A conformal image of the disc, of degree 11 and with twofold symmetry

The region is the image of |z| < 1 under f = z + z³/3 + z⁵/5 + 3z⁷/28 + z⁹/12 + z¹¹/22. Bound the lowest eigenvalue λ of the continuum −∇² with a hard wall.

Bounds are rounded outwards (lower ones down, upper ones up). Gaps and percentages come from the printed bounds.

Here f′ = 1 + z² + z⁴ + 3z⁶/4 + 3z⁸/4 + z¹⁰/2. As (1 − z²)f′ = 1 − z⁶/4 − z¹⁰/4 − z¹²/2 has a positive real part, f is close-to-convex and so one-to-one (Kaplan). Pulled back to the disc, with z = r exp(iθ), the problem is −∇²ψ = λ|f′|²ψ. The area is π(1 + 1/3 + 1/5 + 9/112 + 1/16 + 1/44) ≤ 1.69892π, so with j = 2.4048255…, Faber–Krahn gives λ ≥ j²/1.69892 ≥ 3.404. The trial state 1 − r² gives λ ≤ 1/(1/6 + 1/60 + 1/210 + 1/896 + 1/1760 + 1/6864) ≤ 5.266. The torsion function solves −∇²w₁ = |f′|² term by term:

source | term of w₁ | ∫source×w₁/π
1 | (1 − r²)/4 | 0.158714
r⁴ | (1 − r⁶)/36 | 0.028785
r⁸ | (1 − r¹⁰)/100 | 0.012046
9r¹²/16 | 9(1 − r¹⁴)/3136 | 0.003735
9r¹⁶/16 | (1 − r¹⁸)/576 | 0.002370
r²⁰/4 | (1 − r²²)/1936 | 0.000729
2r² × cos 2θ | (r² − r⁴)/6 × cos 2θ | 0.023192
2r⁶ × cos 2θ | (r² − r⁸)/30 × cos 2θ | 0.009891
3r¹⁰/2 × cos 2θ | 3(r² − r¹²)/280 × cos 2θ | 0.004135
9r¹⁴/8 × cos 2θ | (r² − r¹⁶)/224 × cos 2θ | 0.001983
3r¹⁸/4 × cos 2θ | (r² − r²⁰)/528 × cos 2θ | 0.000919
2r⁴ × cos 4θ | (r⁴ − r⁶)/10 × cos 4θ | 0.005790
3r⁸/2 × cos 4θ | (r⁴ − r¹⁰)/56 × cos 4θ | 0.002416
3r¹²/2 × cos 4θ | (r⁴ − r¹⁴)/120 × cos 4θ | 0.001542
3r¹⁶/4 × cos 4θ | 3(r⁴ − r¹⁸)/1232 × cos 4θ | 0.000536
3r⁶/2 × cos 6θ | 3(r⁶ − r⁸)/56 × cos 6θ | 0.001367
3r¹⁰/2 × cos 6θ | (r⁶ − r¹²)/72 × cos 6θ | 0.000871
r¹⁴ × cos 6θ | (r⁶ − r¹⁶)/220 × cos 6θ | 0.000403
3r⁸/2 × cos 8θ | (r⁸ − r¹⁰)/24 × cos 8θ | 1/1980
r¹² × cos 8θ | (r⁸ − r¹⁴)/132 × cos 8θ | 0.000232
r¹⁰ × cos 10θ | (r¹⁰ − r¹²)/44 × cos 10θ | 0.000086

The last column adds up to m₁ ≤ 0.26025. The disc with the same torsional rigidity πm₁ has a lower level (Kohler-Jobin), so λ ≥ j²/√(8m₁) ≥ 4.0079. Iterate −∇²wₙ₊₁ = |f′|²wₙ exactly, with mₙ = ∫|f′|²wₙ/π and m₀ = area/π. Then wₙ has the energy m₂ₙ₋₁/m₂ₙ, an upper bound, and the variance m₂ₙ₋₂/m₂ₙ − (m₂ₙ₋₁/m₂ₙ)². From below, Payne–Rayner's (∫ψ)² ≥ (4π/λ)∫ψ² gives λ²ⁿ⁺¹ ≥ 4/m₂ₙ, and Temple can use λ₂ ≥ 6.8, twice Faber–Krahn's bound (Krahn–Szegő).

n | m₂ₙ₋₁ | m₂ₙ | variance | Payne–Rayner | Temple | upper | Temple's gap/upper | time so far
1 | 0.260246 | 0.0525077 | 7.79 | 4.2391 | 0.730 | 4.957 | 85% | 5 ms
2 | 0.0109573 | 0.00230534 | 0.185 | 4.4449 | 4.662 | 4.7531 | 1.9% | 40 ms
3 | 0.000486341 | 0.000102705 | 0.023 | 4.5266 | 4.724 | 4.736 | 0.25% | 0.1 s

The best mixtures of the first two, three and four iterates put λ in [4.684, 4.742], [4.7300, 4.7321] and [4.731995, 4.732004]. Against the last upper bound, Faber–Krahn is 28% too low, and Kohler-Jobin 15%.